Thermal correlation of the spin-½ transverse-field Ising ferromagnet on the pyrochlore lattice at T = 10

The infinite pyrochlore lattice has sites A, B, C and D in each cell (x,y,z). The bonds are A–B, A–B(−1,0,0), A–C, A–C(0,−1,0), A–D, A–D(0,0,−1), B–C, B–C(1,−1,0), B–D, B–D(1,0,−1), C–D, C–D(0,1,−1) and their translates, where a bare letter means cell 0. Each site has Pauli matrices X, Y, Z, and H is the sum of −XᵢXⱼ over bonds and −(1/2) Zᵢ over sites. Bound ⟨X₁X₂⟩, where spin 1 is on A and spin 2 is on B, in any equilibrium state at temperature T = 10 that has all of H's symmetries.

Bounds are rounded outwards (lower ones down, upper ones up), unless marked "about". Gaps come from the printed numbers.

In equilibrium no local operator a can lower the free energy, which gives the energy–entropy balance ⟨a†[H,a]⟩/T ≥ ⟨a†a⟩ ln(⟨a†a⟩/⟨aa†⟩). The right side is convex, and so at least its tangent (1 + t)⟨a†a⟩ − c⟨aa†⟩ whenever c ≥ eᵗ.

Number the nearby sites 3 = B(−1,0,0), 4 = C, 5 = C(0,−1,0), 6 = D, 7 = D(0,0,−1), 8 = A(1,0,0), 9 = C(1,−1,0), 10 = D(1,0,−1). Then [H, X₁] = −iY₁ and [H, Z₁] = 2iY₁X₂ + 2iY₁X₃ + 2iY₁X₄ + 2iY₁X₅ + 2iY₁X₆ + 2iY₁X₇, and so on. Symmetry, with complex conjugation, reduces the averages needed below to m₁ = ⟨X₁X₂⟩, m₂ = ⟨Y₁Y₂⟩, m₃ = ⟨Z₁Z₂⟩, m₄ = ⟨X₂X₃⟩, m₅ = ⟨X₂X₅⟩ and m₆ = ⟨Z₁⟩. Each inequality is scaled to whole numbers.

For a lower bound:
a = Z₂ has ⟨a†a⟩ = 1, ⟨aa†⟩ = 1 and ⟨a†[H,a]⟩ = 12m₁, and with t = 0, c = 1 gives m₁ ≥ 0.
So m₁ ≥ 0.

For an upper bound:
a = X₁X₂ + Y₁Y₂ + Z₁Z₂ has ⟨a†a⟩ = 3 − 2m₁ − 2m₂ − 2m₃, ⟨aa†⟩ = 3 − 2m₁ − 2m₂ − 2m₃ and ⟨a†[H,a]⟩ = 24m₁ − 8m₄ − 16m₅, and with t = 0, c = 1 gives 3m₁ − m₄ − 2m₅ ≥ 0.
a = Z₂ + iX₁Y₂ has ⟨a†a⟩ = 2 + 2m₁, ⟨aa†⟩ = 2 − 2m₁ and ⟨a†[H,a]⟩ = 4 + 32m₁ + 4m₄ + 8m₅ + 2m₆, and with t = 1, c = 11/4 gives 19 − 63m₁ + 4m₄ + 8m₅ + 2m₆ ≥ 0.
Added with weights 4, 1, these make 19 − 51m₁ + 2m₆ ≥ 0. As no m exceeds 1 in size, m₁ ≤ 7/17, about 0.412.

Imposing this for every a on k connected sites, at 12 equally spaced t up to ±0.55, with stationarity and positive density matrices on k + 1 sites, is a semidefinite program. Gaps are relative to the last interval's midpoint, 0.172.
k | shapes of k sites | unknown averages | m₁ ≥ | m₁ ≤ | gap | time
1 | 1 | 4 | −0.002 | 1.000 | 583% | 0.06 s
2 | 1 | 23 | 0.047 | 0.358 | 181% | 0.1 s
3 | 3 | 190 | 0.079 | 0.265 | 108% | 3 s

At k = 3, the range is [−0.334, 0.994] without the balance inequalities, [0.079, 0.994] with only the negative t, [0.070, 0.267] with only the positive t, and [0.079, 0.307] with four t up to ±0.45. Leaving out stationarity gives [0.079, 0.268]. At other temperatures, with the t spaced to suit, it is [0.024, 0.031] at T = 40, [0.045, 0.075] at T = 20, [0.107, 0.994] at T = 5 and [0.137, 0.994] at T = 5/2.